Casimir bounds for Fe₇Mn₄ as a polyhedron of 12 triangles and 3 quadrilaterals

Sites 1, 4, 8, 10 are Mn³⁺ (s = 2); sites 2, 3, 5, 6, 7, 9, 11 are Fe³⁺ (s = 5/2). H = Σ J Sᵢ·Sⱼ over 24 bonds (model values, cm⁻¹):
J = 20 on 2–3, 2–9, 2–11, 3–9, 5–6, 5–7, 6–7, 6–11, 7–11, 9–11
J = 10 on 1–2, 1–6, 1–11, 2–4, 3–4, 3–8, 4–5, 4–6, 5–8, 7–8, 7–10, 8–9, 9–10, 10–11
Bound E₀, the lowest of its 1.7×10⁸ energies, by splitting H into solvable pieces.

Bounds are rounded outwards (lower ones down, upper ones up). Gaps, the slack and its shares come from the printed numbers.

If H is a sum of pieces, E₀ is at least the sum of their lowest eigenvalues. S(A) sums the spins on the sites A, so S(A)² = Σ s(s+1) + 2Σ Sᵢ·Sⱼ. Two such spins of sizes a and b, coupled to c (written a ⊗ b → c), have S(A)·S(B) = [c(c+1) − a(a+1) − b(b+1)]/2. Images are under the 4 symmetries generated by (2 6)(3 5)(7 9) and (1 10)(2 7)(3 5)(4 8)(6 9).

Minimizing each bond, E₀ ≥ −14×10×2×(5/2 + 1) − 10×20×(5/2)×(5/2 + 1) = −2730. That would need S₁₁·S(1,2,6,7,9,10) = −2×7 − 4×8.75 = −49, below its minimum −37.5.

A star is a site with some of its neighbours. A linear program shares the couplings among stars:
  10 S₁₁·S(1,2,6,7,9,10) ≥ −10×(5/2)×(14 + 1) = −375
  10 S₂·S(1,3,4,9,11) ≥ −10×(5/2)×(23/2 + 1) = −312.5; likewise S₆·S(1,4,5,7,11), S₇·S(5,6,8,10,11) and S₉·S(2,3,8,10,11)
  10 S₃·S(2,4,8,9) ≥ −10×(5/2)×(9 + 1) = −250; likewise S₅·S(4,6,7,8)
Pairs in several pieces get their full J: 2×10 = 20 on 2–3, 2–9, 2–11 (and pairs equivalent by symmetry). So E₀ ≥ −375 − 4×312.5 − 2×250 = −2125. No weights do better: ⟨Sᵢ·Sⱼ⟩ = −5 on 1–2, 1–6, 2–4, 4–6, 7–8, 7–10, 8–9, 9–10; −6.25 on 1–11, 2–11, 6–11, 7–11, 9–11, 10–11; −6.5 on 2–3, 3–9, 5–6, 5–7; −8.5 on 2–9, 6–7; −6 on 3–4, 3–8, 4–5, 5–8 obeys all such inequalities at this energy. But it makes S(2,3,9)² = 26.25 + 2×(−2×6.5 − 8.5) = −16.75, below its minimum 0.75.

Adding triangles:
  5 S₁₁·S(2,6,7,9) ≥ −5×(5/2)×(10 + 1) = −137.5
  5 S₁·S(2,6) ≥ −5×2×(5 + 1) = −60; likewise S₁₀·S(7,9)
  2.5 S(1,2,11)² ≥ 0; likewise S(1,6,11)², S(7,10,11)² and S(9,10,11)²
  5 S(2,3,4)² ≥ 0; likewise S(3,8,9)², S(4,5,6)² and S(5,7,8)²
  5 S(2,3,9)² ≥ 5×(1/2)×(3/2) = 3.75; likewise S(5,6,7)²
  5 S(2,9,11)² ≥ 5×(1/2)×(3/2) = 3.75; likewise S(6,7,11)²
Pairs in several pieces get their full J: 2×5 = 10 on 1–2, 1–11; 2×10 = 20 on 2–3, 2–9; 10 + 2×5 = 20 on 2–11 (and pairs equivalent by symmetry). Subtract the squares' s(s+1) terms, 120×8.75 + 30×6 = 1230. So E₀ ≥ −137.5 − 2×60 + 2×3.75 + 2×3.75 − 1230 = −1472.5. Bicliques such as S(2,6)·S(1,4,11) gain nothing.

S(A)², S(B)² and S(A)·S(B) commute, so mixed pieces are solvable too, bonded or not:
  −2.5 S(2,3,4)·S(5,7,8) + 1.25 S(2,3,4)² + 1.25 S(5,7,8)² is least at 0 ⊗ 0 → 0: −2.5×0 + 1.25×0 + 1.25×0 = 0 [2 images]
  5 S₃·S(2,4,8,9) + 1.25 S(2,4,8,9)² is least at 5/2 ⊗ 5 → 5/2: 5×(−15) + 1.25×30 = −37.5 [2 images]
  5 S₄·S(2,3,5,6) + 1.25 S(2,3,5,6)² is least at 2 ⊗ 4 → 2: 5×(−10) + 1.25×20 = −25 [2 images]
  5.6 S₁₁·S(2,6,7,9) + 1.25 S(2,6,7,9)² is least at 5/2 ⊗ 5 → 5/2: 5.6×(−15) + 1.25×30 = −46.5
  10 S₁·S(2,6,11) + 2.2 S(2,6,11)² is least at 2 ⊗ 9/2 → 5/2: 10×(−11) + 2.2×24.75 = −55.55 [2 images]
  10 S(2,9)·S(3,11) + 7.5 S(2,9)² is least at 4 ⊗ 5 → 1: 10×(−24) + 7.5×20 = −90 [2 images]
  −9.4 S₂·S₆ ≥ −9.4×(5/2)×(5/2) = −58.75; likewise S₇·S₉
Pairs in several pieces get their full J: 10 + 5 + 2×2.5 = 20 on 2–3; 5 + 2×2.5 = 10 on 2–4; 2.5 − 2.5 = 0 on 2–5, 2–7, 2–8; 4.4 + 2×2.5 − 9.4 = 0 on 2–6; 15 + 2×2.5 = 20 on 2–9; 10 + 5.6 + 4.4 = 20 on 2–11; 2×5 + 2.5 − 2.5 = 10 on 3–4; 2×2.5 − 2×2.5 = 0 on 3–5, 4–8 (and pairs equivalent by symmetry). Subtract the squares' s(s+1) terms, 73.2×8.75 + 10×6 = 700.5. So E₀ ≥ −2×37.5 − 2×25 − 46.5 − 2×55.55 − 2×90 − 2×58.75 − 700.5 = −1280.6.

Any state's mean energy bounds E₀ from above. A collinear state with 2, 6, 7, 9 down frustrates 1–11, 2–9, 3–4, 3–8, 4–5, 5–8, 6–7, 10–11 and gives −8×125 − 8×50 + 6×50 + 2×125 = −850. In a coupled state Sᵢ acts as gᵢS(A) (projection theorem), with g = 1 at first. Joining A to B adds the energy K times the product S(A)·S(B), where K = Σ J gᵢgⱼ over the bonds between them:
  Align S(2,6,8) to 7: g = 2/7 for s = 2 and 5/14 for s = 5/2.
  Align S(3,5,11) to 15/2: g = 1/3.
  Align S(4,7,9) to 7: g = 2/7 for s = 2 and 5/14 for s = 5/2.
  S₁ with S(2,6,8), 2 ⊗ 7 → 5: product (30 − 6 − 56)/2 = −16, K = 2×10×(5/14) = 50/7, energy −800/7; g scales by (6 − 16)/30 = −1/3 and 4/3.
  S(4,7,9) with S₁₀, 7 ⊗ 2 → 5: product (30 − 56 − 6)/2 = −16, K = 2×10×(5/14) = 50/7, energy −800/7; g scales by (56 − 16)/30 = 4/3 and −1/3.
  S(1,2,6,8) with S(4,7,9,10), 5 ⊗ 5 → 7: product (56 − 30 − 30)/2 = −2, K = 4×10×(8/21)×(10/21) + 2×20×(10/21)×(10/21) = 800/49, energy −1600/49; g scales by 1/2 and 1/2.
  S(1,2,4,6…10) with S(3,5,11), 7 ⊗ 15/2 → 1/2: product (0.75 − 56 − 63.75)/2 = −59.5, K = 2×10×(−1/6)×(1/3) + 8×20×(5/21)×(1/3) + 4×10×(4/21)×(1/3) = 890/63, energy −7565/9.
So E₀ ≤ −2×800/7 − 1600/49 − 7565/9 < −1101.7, with S = 1/2.

method | certified E₀ | relative gap to −1165.1
24 bonds | ≥ −2730.0 | 134%
+ 213 stars | ≥ −2125.0 | 82%
+ 12 triangles | ≥ −1472.5 | 26%
+ 19 bicliques | ≥ −1472.5 | 26%
13 pieces as above | ≥ −1280.6 | 9.9%
best mixed pieces found on pairs, ≤ 6 connected sites, stars or bicliques (0.3 s) | ≥ −1258.8 | 8.0%
SDP, ⟨O†O⟩ ≥ 0 for O linear in the spins (20 moments, <0.1 s) | ≥ −1431.8 | 23%
SDP, O quadratic (456 moments, 0.3 s) | ≥ −1181.3 | 1.4%
collinear | ≤ −850.0 | 27%
coupled | ≤ −1101.7 | 5.4%
matrix-product state (80 multiplets kept, S = 1/2, 3 s) | ≤ −1165.1 | 0

Uncertified ⟨Sᵢ·Sⱼ⟩, averaged over images, in the matrix-product state (coupled state in brackets): −5.05 (−5.71) on 1–2, 1.26 (3.31) on 1–11, −4.74 (−4.72) on 2–3, −2.52 (−0.36) on 2–4, −1.23 (−0.45) on 2–9, −4.56 (−4.72) on 2–11, −2.36 (−3.78) on 3–4. The last split's slack, −1165.1 + 1280.6 = 115.5, divides among its pieces by how far their means in that state (from unrounded correlations) exceed their minima:
piece | mean | minimum | share with images
10 S(2,9)·S(3,11) + 7.5 S(2,9)² | −73.2 | −90 | 29%
−2.5 S(2,3,4)·S(5,7,8) + 1.25 S(2,3,4)² + 1.25 S(5,7,8)² | 13 | 0 | 23%
10 S₁·S(2,6,11) + 2.2 S(2,6,11)² | −45 | −55.55 | 18%
5 S₄·S(2,3,5,6) + 1.25 S(2,3,5,6)² | −18.4 | −25 | 11%
−9.4 S₂·S₆ | −55.0 | −58.75 | 6%
5 S₃·S(2,4,8,9) + 1.25 S(2,4,8,9)² | −33.8 | −37.5 | 6%
5.6 S₁₁·S(2,6,7,9) + 1.25 S(2,6,7,9)² | −39.6 | −46.5 | 6%
Rounding makes the shares total 99%.